Two qubits with YY coupling, and one mode with transverse coupling

With Pauli matrices X, Y, Z and an untruncated oscillator a, in units of a's quantum,
H = 0.5(Z₁ + Z₂) − 0.5Y₁Y₂ + a†a + (0.4X₁ + 0.2X₂)(a + a†).
Bound the ground energy E from below, by sums of squares and by constraints on the ground state's moments.

Bounds are rounded outwards (lower ones down, upper ones up). Gaps and percentages come from the printed numbers.

H is real and commutes with Z₁Z₂(−1)^(a†a). A Ritz state with up to 6 quanta gives E ≤ −1.20271767, which is S ≈ 0.0847 below the uncoupled level at −1.118. Dropping the square A†A with A = 0.4X₁ + 0.2X₂ + a leaves −0.2 + 0.5(Z₁ + Z₂) − 0.16X₁X₂ − 0.5Y₁Y₂, so E ≥ −1.2563, a gap of 0.63 S.

Any other squares A†A may be dropped too, if what remains acts on the qubits alone. Letting A combine a, a† and qubit operators of the same symmetry gives −1.20295, closing 99.6% of that gap. No single further pair of terms, a Pauli operator times a lowering and a raising operator, gains much.

Allowing every A that is linear in the oscillator is the same as minimizing ⟨H⟩ over moments of degree 2 with all ⟨A†A⟩ ≥ 0, and gives −1.20271772. An eigenstate also has ⟨[H, O]⟩ = 0.
A ground state has ⟨O†[H, O]⟩ ≥ 0 as well, since O cannot lower its energy. One case limits the fourth moment:
O = a²: ⟨0.8X₁a†²a + 0.4X₂a†²a + 2a†²a²⟩ ≤ 0.

In the table O runs over the products whose commutator fits the degree, and ⟨Oᵢ†[H, Oⱼ]⟩ is a positive matrix.
constraints | moments | lower bound | gap/S | time
degree 2: squares | 27 | −1.20271772 | 5.9e-7 | 20 ms
and [H, O] | 27 | −1.20271770 | 3.5e-7 | 30 ms
and O†[H, O] | 27 | −1.20271770 | 3.5e-7 | 60 ms
degree 4: squares alone | 65 | −1.20271772 | 5.9e-7 | 40 ms
and O†[H, O] for O = a² | 65 | −1.20271771 | 4.7e-7 | 50 ms
and [H, O] | 65 | −1.20271770 | 3.5e-7 | 50 ms
and O†[H, O] | 65 | −1.20271770 | 3.5e-7 | 90 ms
Squares of degree 4 alone gain nothing, as their quartic terms cannot cancel. The solver's residuals are bounded with the ground state's ‖aᵏψ‖ ≤ 0.6ᵏ, which follows from taking those powers for O. Maximizing ⟨H⟩ under the last row's constraints gives E ≤ −1.2027176 with no trial state.

With ⟨H⟩ held below the Ritz bound, the sixth row encloses these moments of the equal mixture of ground states:
moment | first row's optimum (uncertified) | proved
⟨Z₁⟩ | −0.853 | [−0.8526, −0.8525]
⟨Z₂⟩ | −0.909 | [−0.9092, −0.9091]
⟨Y₁Y₂⟩ | 0.381 | [0.3810, 0.3811]
⟨X₁a⟩ | −0.200 | [−0.2005, −0.2004]
⟨X₂a⟩ | −0.095 | [−0.0951, −0.0950]
⟨a²⟩ | 0.099 | [0.0991, 0.0992]
⟨a†a⟩ | 0.067 | [0.0670, 0.0671]